Zero-point energy of HSI with the exact kinetic energy

In HSI, let ρ₁ and ρ₂ be the vectors from the central S to H and I, in units of 1.343 and 2.412 Å, and θ the angle between them. Put uᵢ = 1/|ρᵢ|, zᵢ = 1 − uᵢ and d = cos θ + 0.093. With the commonest isotopes and the centre of mass removed, in cm⁻¹,

H = −9.274∇₁² − 0.02283∇₂² − (0.5407∇₁ + 0.301∇₂)² + V₁ + V₂ + (9.274u₁² + 0.02283u₂²)(1860d² − 300d³) + W,
V₁ = 187000z₁² − 47000z₁³ + 20000z₁⁶,
V₂ = 289000z₂² − 509000z₂³ + 50000000z₂⁶,
W = −3400z₁z₂ + 5800z₁u₁d − 22000z₂u₁d.

The potential was fitted to B3LYP/def2-TZVPP gradients near equilibrium, except for the sixth powers, which were added to keep each Vᵢ above most of its quadratic term. The rounded numbers define H. Bound the lowest of its levels E₀ ≤ E₁ ≤ … with zero angular momentum. All claims are about this model, not about experiment.

Bounds, including any figure marked "at least", are rounded outwards (lower ones down, upper ones up), and the coefficients of inequalities in the safe direction. Gaps and percentages come from the printed bounds.

Three steps lead to a solvable operator below H. The term with the sum of gradients is the central S atom's kinetic energy, which is nonnegative and is dropped. By Sturm's theorem V₁ ≥ 157000z₁² and V₂ ≥ 236000z₂². And completing squares, −3400z₁z₂ ≥ −342z₁² − 8460z₂², 5800z₁u₁d ≥ −5670z₁² − 160·9.274u₁²d² and −22000z₂u₁d ≥ −81600z₂² − 160·9.274u₁²d²; the bend on the other bond is lowered by the same 320d², to match.

At zero angular momentum ψ depends only on the lengths ρᵢ and on c = cos θ, and on ρ₁ρ₂ψ each −∇ᵢ² acts as −∂²/∂ρᵢ² + uᵢ²L², with L² = −∂_c(1 − c²)∂_c. What is left therefore separates, since both bonds see the same angular operator L² + 1540d² − 300d³. Its lowest levels λ are at least 38.29 and 115.3, as found in Legendre polynomials with the potential among high degrees replaced by its minimum.

Each bond is then a Kratzer problem k(−∂²/∂ρ² + λu²) + Dz², with levels D(1 − g/n²) for g = D/k and n = v + ½ + √(g + λ + ¼), v = 0, 1, …. For S–H, k = 9.274 and D = 157000 − 342 − 5670 = 150988, so g ≈ 16280.8 and the lowest has n − √g ≈ 0.650934 and an energy of at least 1528.82. For S–I, k = 0.02283 and D = 236000 − 8460 − 81600 = 145940, so g ≈ 6392470 and the lowest has n − √g ≈ 0.507622 and an energy of at least 58.58. Adding the two bonds' energies at the same λ, for quanta (v₁, v₂, angular), gives E₀ ≥ 1587.4 from (0, 0, 0), E₁ ≥ 1702.7 from (0, 1, 0), E₂ ≥ 1817.87 from (0, 2, 0) and E₃ ≥ 1932.91 from (0, 3, 0) (100 ms).

That bound on E₀ is 313 under the best upper bound below, or 16% of E₀. In the best trial state below (uncertified), the central atom's kinetic energy accounts for 95 of it, the lowered stretching curves for 122 and the cross terms for 79; the other 17 is gained by relaxing the state.

Temple's inequality needs a bound on E₁ above E₀ ≈ 1899.9, and 1702.7 is below it. Call the separable operator H₀. The levels of H₀ + t(H − H₀) rise with t, so a lower bound at one t holds at all larger t, and for H. If at some t a level's Ritz value is under the known bound on the next, Lehmann's method bounds that level and all lower ones from below. Starting from the separable state (0, 4, 0), with 520 functions (24 s):

t | known | Ritz value of the level beneath, at this t | new bounds
0.08 | E₄ ≥ 2047.8 | 2025.8 | E₃ ≥ 2025.8
0.22 | E₃ ≥ 2025.8 | 2006.7 | E₂ ≥ 2006.7
0.5 | E₂ ≥ 2006.7 | 1989.3 | E₁ ≥ 1989.3

Now take ρ₁^140.5 exp(−140ρ₁) ρ₂^1597.3 exp(−1596ρ₂) (1 − cos θ)^23(1 + cos θ)^19 times a polynomial in ρ₁, ρ₂ and cos θ. All integrals are rational multiples of its norm (3.7 s). The Ritz energy ε is an upper bound, and with E₁ ≥ 1989.3 and the variance σ², Temple's lower bound is ε − σ²/(1989.3 − ε), provided that the denominator is positive.

degree | functions | ε | σ² | Temple's bound | gap/E₀
0 | 1 | 1906.7 | 8856 | 1799.4 | 5.6%
2 | 10 | 1900.2 | 1082 | 1888.0 | 0.64%
4 | 35 | 1899.91 | 34.87 | 1899.51 | 0.021%
6 | 84 | 1899.901 | 2.125 | 1899.876 | 0.0013%
8 | 165 | 1899.9003 | 0.2126 | 1899.8978 | 0.00013%
10 | 286 | 1899.90018 | 0.02796 | 1899.89986 | 1.7×10⁻⁵%

So 1899.89986 ≤ E₀ ≤ 1899.90018 for HSI. The harmonic frequencies of this H are 2676.2, 808.4 and 356.0, and half their sum, 1920.3, is too high by at least 20. The best state has ⟨z₁⟩ = 0.0105, ⟨z₂⟩ = 0.00159 and ⟨d⟩ = 0.0016, uncertified.

Gaps and ratios use the printed bounds unless stated. Intermediate decimals and uncertified values are each rounded from full precision. The final lower bound is the row of degree 10.